Two-dimensional H₂⁺ at a bond length of 1 in an elliptical cavity: finding a lower bound with a short, complete proof

An electron moves in the xz plane around two fixed nuclei on the z axis: A, of charge 1, at z = −0.5, and B, of charge 1, at z = 0.5. Its distances are a from A and b from B. A hard wall confines it to a + b ≤ 1.5. E is the ground-state energy. In atomic units, without the constant Coulomb energy between A and B,
  H = −∇²/2 + V, with V = −1/a − 1/b.
A large variational calculation gives E ≈ 1.62733 (computed). The task is to prove a lower bound without a basis set.

The configurations are |a − b| ≤ 1 ≤ a + b ≤ 1.5. Let c = (a² + b² − 1)/(2ab), the cosine of the angle between the directions to A and B. The lowest state is unique and has no nodes, so it is a function of a and b that is symmetric in a and b. With Δ = ∇²,
  |∇a|² = 1, |∇b|² = 1, ∇a·∇b = c, Δa = 1/a, Δb = 1/b.

The local energy of φ = exp(−S) is
  W = Hφ/φ = V + ΔS/2 − |∇S|²/2.
For any state ψ of this form, integration by parts gives ⟨ψ|H − W|ψ⟩ = ∫|∇ψ − ψ∇φ/φ|²/2 ≥ 0, so E ≥ inf W (Barta's inequality). Here S must be finite inside the region. It may have cusps, but no kink across a line, which would add a delta function to W. To be checked by hand, the proof must be short, so allow at most 30 terms in the numerator of W minus a constant, as one fraction in a and b. Limits are for ε → 0⁺. Proved bounds are rounded outwards.

A beam search adds simple terms to S one at a time, within that limit, with constants sized from the variational calculation. At each step it keeps up to three forms of S, judged by their gap to the computed E and the length of the numerator, and in all it tries about 6. The steps below retrace the winning form, and show in hindsight that all but the last fall short of the final bound. Each new term is compared with others that are picked afterwards, from those that do clearly worse, or from the best few of those that are too long for the search.

Start with S = α(a + b) + β ln(1.5 − a − b), for which
  W = (α − 2)/(2a) + (α − 2)/(2b) − β/(2a(1.5 − a − b)) − β/(2b(1.5 − a − b)) − β/(1.5 − a − b)² − βc/(1.5 − a − b)² − (α − β/(1.5 − a − b))² − c(α − β/(1.5 − a − b))².
A search over simple configurations finds a few that bound inf W from above.
  At a = 0.7, b = 0.6 (on the side of B), W is W₁ = −23α²/28 + 115αβ/14 − 575β²/28 + 65α/42 − 2375β/84 − 65/21.
  At a = 0.5, b = 0.5 (between A and B, in the midplane), W is W₂ = 2α − 4β − 4.
So inf W ≤ 168W₁/743 + 575W₂/743 = −138α²/743 + 1380αβ/743 − 3450β²/743 + 1410α/743 − 7050β/743 − 2820/743 = 35955/34178 − 3(46α − 230β − 235)²/34178. Whatever the coefficients, that is at most 1.06.

Some candidates for a term γf, with all the coefficients optimized (computed):
  f | terms in the numerator | best γ | inf W
  ln(a + b) | 28 | −0.27 | 0.94
  ln(2 − a − b) | 28 | −0.23 | 0.94
  ln(2 + a² + b²) | 45 | 0.97 | 1.44
  ab | 26 | −0.61 | 1.27
  ab/(a + b) | 37 | −0.59 | 1.31
Another candidate within the limit, (a − b)², does better at this step. But the winning form has f = ab, for which Δf = a/b + b/a + 2c, so that S = α(a + b) + β ln(1.5 − a − b) + γab and
  W = (α − 2)/(2a) + (α − 2)/(2b) + γa/(2b) + γb/(2a) + γc − β/(2a(1.5 − a − b)) − β/(2b(1.5 − a − b)) − β/(1.5 − a − b)² − βc/(1.5 − a − b)² − (α + γb − β/(1.5 − a − b))²/2 − (α + γa − β/(1.5 − a − b))²/2 − c(α + γa − β/(1.5 − a − b))(α + γb − β/(1.5 − a − b)).

Some candidates for a term δf, with all the coefficients optimized (computed):
  f | terms in the numerator | best δ | inf W
  (a − b)² | 28 | 0.35 | 1.57
  ln(a + b) | 43 | −0.81 | 1.53
The winning form has f = (a − b)², for which Δf = 8 − 2a/b − 2b/a − 4c, so that S = α(a + b) + β ln(1.5 − a − b) + γab + δ(a − b)².
The optimum has α ≈ 0.107, β ≈ −1.00, γ ≈ 0.647 and δ ≈ 0.352, and gives inf W ≈ 1.572. To leave room to round the coefficients, aim for E ≥ 1.57. No short proof of that is found, so settle for E ≥ 1.55.

Round the coefficients to fractions one at a time, optimizing the rest again. Repeat with larger denominators, and keep the shortest proof found. With S = (a + b)/10 − ln(1.5 − a − b) + 13ab/20 + 7(a − b)²/20,
  ∂S/∂a = 1/10 + 7(a − b)/10 + 13b/20 + 1/(1.5 − a − b) = (46 + 38a − 7b − 28a² − 26ab + 2b²)/(20(3 − 2a − 2b))
  ∂S/∂b = 1/10 − 7(a − b)/10 + 13a/20 + 1/(1.5 − a − b) = (46 − 7a + 38b + 2a² − 26ab − 28b²)/(20(3 − 2a − 2b))
  ΔS = 1/(10a) + 1/(10b) + 14/5 − a/(20b) − b/(20a) − c/10 + 1/(a(1.5 − a − b)) + 1/(b(1.5 − a − b)) + 2/(1.5 − a − b)² + 2c/(1.5 − a − b)²
Multiply W − 1.55 by D = 800ab(3 − 2a − 2b)², which is positive, one part at a time:
  D(V − 1.55) = −7200a − 7200b + 9600a² + 8040ab + 9600b² − 3200a³ + 5280a²b + 5280ab² − 3200b³ − 4960a³b − 9920a²b² − 4960ab³
  DΔS/2 = −1420 + 2520a + 2520b − 760a² + 9280ab − 760b² + 640a³ − 12480a²b − 12480ab² + 640b³ − 160a⁴ + 4160a³b + 8640a²b² + 4160ab³ − 160b⁴
  D|∇S|²/2 = ab(46 + 38a − 7b − 28a² − 26ab + 2b²)² − (1 − a² − b²)(46 + 38a − 7b − 28a² − 26ab + 2b²)(46 − 7a + 38b + 2a² − 26ab − 28b²) + ab(46 − 7a + 38b + 2a² − 26ab − 28b²)²
    = −2116 − 1426a − 1426b + 3578a² + 5131ab + 3578b² + 1154a³ + 6162a²b + 6162ab² + 1154b³ − 1406a⁴ − 2474a³b − 10236a²b² − 2474ab³ − 1406b⁴ + 272a⁵ − 4040a⁴b − 2680a³b² − 2680a²b³ − 4040ab⁴ + 272b⁵ − 56a⁶ + 1464a⁵b + 2760a⁴b² + 2480a³b³ + 2760a²b⁴ + 1464ab⁵ − 56b⁶
  N = D(W − 1.55) = 696 − 3254a − 3254b + 5262a² + 12189ab + 5262b² − 3714a³ − 13362a²b − 13362ab² − 3714b³ + 1246a⁴ + 1674a³b + 8956a²b² + 1674ab³ + 1246b⁴ − 272a⁵ + 4040a⁴b + 2680a³b² + 2680a²b³ + 4040ab⁴ − 272b⁵ + 56a⁶ − 1464a⁵b − 2760a⁴b² − 2480a³b³ − 2760a²b⁴ − 1464ab⁵ + 56b⁶
Using the symmetry, put a = 5/4 − v/2 − w/4 and b = 1/4 + v/2 − w/4, with 0 ≤ v ≤ 1 and 0 ≤ w ≤ 1. Then
  64N = wN₁
  N₁ = 1600 − 3845w − 8480vw + 8484w² + 18640v²w − 7026w³ − 14400v³w + 2236w⁴ + 3600v⁴w − 169w⁵
    Its terms come closest to cancelling near v = 0.36, w = 1, so try simple squares, including some that are small there, and choose among them by linear programming:
    = 93w(1 − v)(3 − 8v)² + 97w(1 − v)²(3 − 8v)²/2 + 718w²(1 − w)² + 13(1 − w)⁴(297 + 10w²)/3 + (1 − w³)(936 + 87w + 130w³)/3 + 1 + w/2 + 22vw + 2w²/3 + 55v²w/2 + 88v³w + 496v⁴w + 13w⁵/3
In the final forms, every term is a product of squares and of factors that are nonnegative in the allowed ranges, so W ≥ 1.55 everywhere, and E ≥ 1.55.